Bounds from closed walks for the Hubbard model on the square lattice of plaquettes at n = 1

Spin-½ electrons move on an infinite two-dimensional lattice with sites A, B, C and D in each cell. Each cell's bonds, with the far end's cell offset in brackets, are of two types:
  α (in plaquettes): A–B, A–C, B–D, C–D, with t = 1
  β (between plaquettes): B–A(1,0), D–C(1,0), C–A(0,1), D–B(0,1), with t = 0.7
Each site has four bonds.

  H = −Σ_bonds t T_ij + Σ_sites U d_i,

with T_ij = Σ_σ (c†_iσ c_jσ + h.c.), n_i = n_i↑ + n_i↓ and d_i = n_i↑ n_i↓. Here U = 2. There is n = 1 electron per site, and e is the ground-state energy per site. What do closed walks prove about e and ⟨d⟩?

Bounds are rounded outwards (lower ones down, upper ones up). Gaps come from the printed bounds.

The Langer–Mattis bound. The lattice is bipartite, with A and D on one side and B and C on the other, so averaging over particle–hole conjugation makes every ⟨n_iσ⟩ = ½. Then b_iσ = (2n_i,−σ − 1)c_iσ has {b, b†} = 1 and ⟨{c, b†}⟩ = 0, so c and b obey Pauli's principle as two orbitals would. Since d = (c†b + b†c)/4 + n_σ/2, H is quadratic in them apart from U/4 per site, and a level ε of the hopping matrix gives the block [[ε, 0.25], [0.25, 0]] for each spin. Filling the negative levels gives
  e ≥ 0.5 − avg √(ε² + 0.25),
where avg is the mean over that matrix's spectrum. The Fermi sea in a staggered magnetic field ±Δ has ⟨d_i⟩ = ¼ − m_i², m_i being its staggered shift of ⟨n_i↑⟩. With |U|m² ≥ 2Δm − Δ²/|U|,
  e ≤ 0.5 + Δ²/2 − avg √(ε² + Δ²).

At wave vector k the levels solve ε⁴ − (5.96 + 2.8 cos k₁ + 2.8 cos k₂)ε² + 1.96 + 0.98 cos 2k₁ − 1.96 cos(k₁ + k₂) − 1.96 cos(k₁ − k₂) + 0.98 cos 2k₂ = 0. Let w count the walks of j steps to each site, weighted by the product of their t. Then Σw², averaged over the start, is M_2j = avg ε^2j.
  From A (and likewise B, C and D), by j:
    1: 1 on B, C; 0.7 on B(−1,0), C(0,−1). Σw² = 2.98.
    2: 2.98 on A; 2 on D; 1.4 on D(−1,0), D(0,−1); 0.98 on D(−1,−1); 0.7 on A(−1,0), A(0,−1), A(0,1), A(1,0). Σw² = 19.7208.
    3: 6.45 on B, C; 4.872 on B(−1,0), C(0,−1); 2.1 on C(−1,0), B(0,−1), B(0,1), C(1,0); 1.47 on B(−1,−1), C(−1,−1), B(−1,1), C(1,−1); 0.7 on C(0,1), B(1,0); 0.49 on B(−2,0), C(0,−2). Σw² ≈ 158.42.
    4: 19.7208 on A; 15.84 on D; 12.516 on D(−1,0), D(0,−1); 9.7608 on D(−1,−1); 8.344 on 4 sites; 2.94 on 4 sites; 2.8 on D(0,1), D(1,0); 1.96 on 4 sites; 1.372 on D(−2,−1), D(−1,−2); 0.49 on 4 sites. Σw² ≈ 1397.2.
Carried on to j = 6, this gives M_2 = 2.98, M_4 = 19.7208, M_6 ≈ 158.42, M_8 ≈ 1397.2, M_10 ≈ 13039 and M_12 ≈ 126360. Numbers marked ≈ are rounded from exact fractions, which the later steps use.

In x = ε², the square root has negative even derivatives and positive odd ones. So Gauss's quadrature overestimates its mean, and Radau's, with an extra node at x = 0, underestimates it.
  One Gauss node, at M_2: e ≥ 0.5 − √(2.98 + 0.25) ≥ −1.2973.
  One Radau node, at M_4/M_2 ≈ 6.6177 with weight M_2²/M_4 ≈ 0.45031, and Δ = 0.7: 0.5 + 0.245 − (0.54969) × 0.7 − (0.45031)√(6.6177 + 0.49) gives e ≤ −0.8403.
More nodes are zeros of the orthogonal polynomials P_(j+1) = εP_j − a_j P_(j−1), with a_j = 2.98, 27101/7450, ≈2.5751, ≈3.3036, ≈2.8009, ≈2.8147. An equation with ≈ has rounded coefficients, and the nodes solve the exact one. Each sum is of weight × square root, and its bound is certified from unrounded values.
  Gauss, to M_6: x² − 9.1928x + 7.6737 ≈ 0 at 0.92855 and 8.26425; 0.72035 × 1.08561 + 0.27965 × 2.91792 ≈ 1.59802, so e ≥ −1.0981.
  Radau, to M_8, Δ = 0.56: x² − 12.496x + 29.536 ≈ 0 at 3.16535 and 9.33105; 0.40688 × 0.56000 + 0.41430 × 1.86519 + 0.17882 × 3.10558 ≈ 1.55594, so e ≤ −0.8991.
  Gauss, to M_10: x³ − 15.297x² + 55.285x − 21.494 ≈ 0 at 0.44106, 4.88940 and 9.96689; 0.57066 × 0.83130 + 0.30544 × 2.26702 + 0.12390 × 3.19639 ≈ 1.56286, so e ≥ −1.0629.
  Radau, to M_12, Δ = 0.52: x³ − 18.112x² + 90.458x − 104.63 ≈ 0 at 1.65491, 6.11048 and 10.34664; 0.32329 × 0.52000 + 0.34762 × 1.38756 + 0.23612 × 2.52604 + 0.09297 × 3.25838 ≈ 1.54983, so e ≤ −0.9146.
Walks of 16 steps give −1.0539 ≤ e ≤ −0.9200, and of 24 steps give −1.0490 ≤ e ≤ −0.9227, and of 32 steps give −1.0483 ≤ e ≤ −0.9233, in <0.1 s. By Radau's rule the lower formula is at most −1.0479.

Anderson's bound instead spreads one cell of H − μN over equivalent terms of an operator h on the sites A00 B00 C00 D00 B01 C10, numbered from 1, and takes its lowest level over all particle numbers. Sites are named by position, so B10 is site B of cell (1,0). The best weights, at μ = 1, round to
  h = −0.59(T_12 + T_13)/2 − 3.41(T_24 + T_34)/2 − 2.8(T_45 + T_46)/2 + 0.64 d_1 + 0.03(d_2 + d_3)/2 + 7.33 d_4 − 0.32 n_1 − 0.02(n_2 + n_3)/2 − 3.66 n_4.
With 0, 1, 2, … electrons the lowest levels are about 0.00, −5.45, −8.38, −8.84, −9.084, −9.091, −9.091, −9.091, −9.089, −8.85, −8.38, −5.46, 0.00. The proved minimum gives e ≥ [−9.0907 + 1 × 4]/4 ≥ −1.2727.
Below, U varies, and the best bounds' gap is relative to |upper bound|.
U | Langer–Mattis | cluster | upper bound | gap
0.5 | −1.2906 | −1.5797 | −1.2584 | 2.6%
1 | −1.1973 | −1.4685 | −1.1405 | 5.0%
2 | −1.0483 | −1.2727 | −0.9233 | 14%
4 | −0.8338 | −0.9654 | −0.6222 | 34%
8 | −0.5762 | −0.5822 | −0.3531 | 63%
The cluster is better in no row. At large U the two formulas tend to −5.96/|U| and −2.98/|U|.

Thus, at U = 2, −1.0483 ≤ e ≤ −0.9233. The lower bound comes from walks of 32 steps, by a separate certificate that is not shown. Since e is concave in U with slope ⟨d⟩, the chord to U = 8 gives ⟨d⟩ ≥ (−0.5762 + 0.9233)/6 ≥ 0.057, and that to U = 0 gives ⟨d⟩ ≤ (−0.9233 + 1.4037)/2 ≤ 0.241. The bound −1.4037 at U = 0 is from the same Gauss rule. Uncertified, the lower formula's slope is 0.131, and a mean-field state with about the energy of the upper bound has 0.198.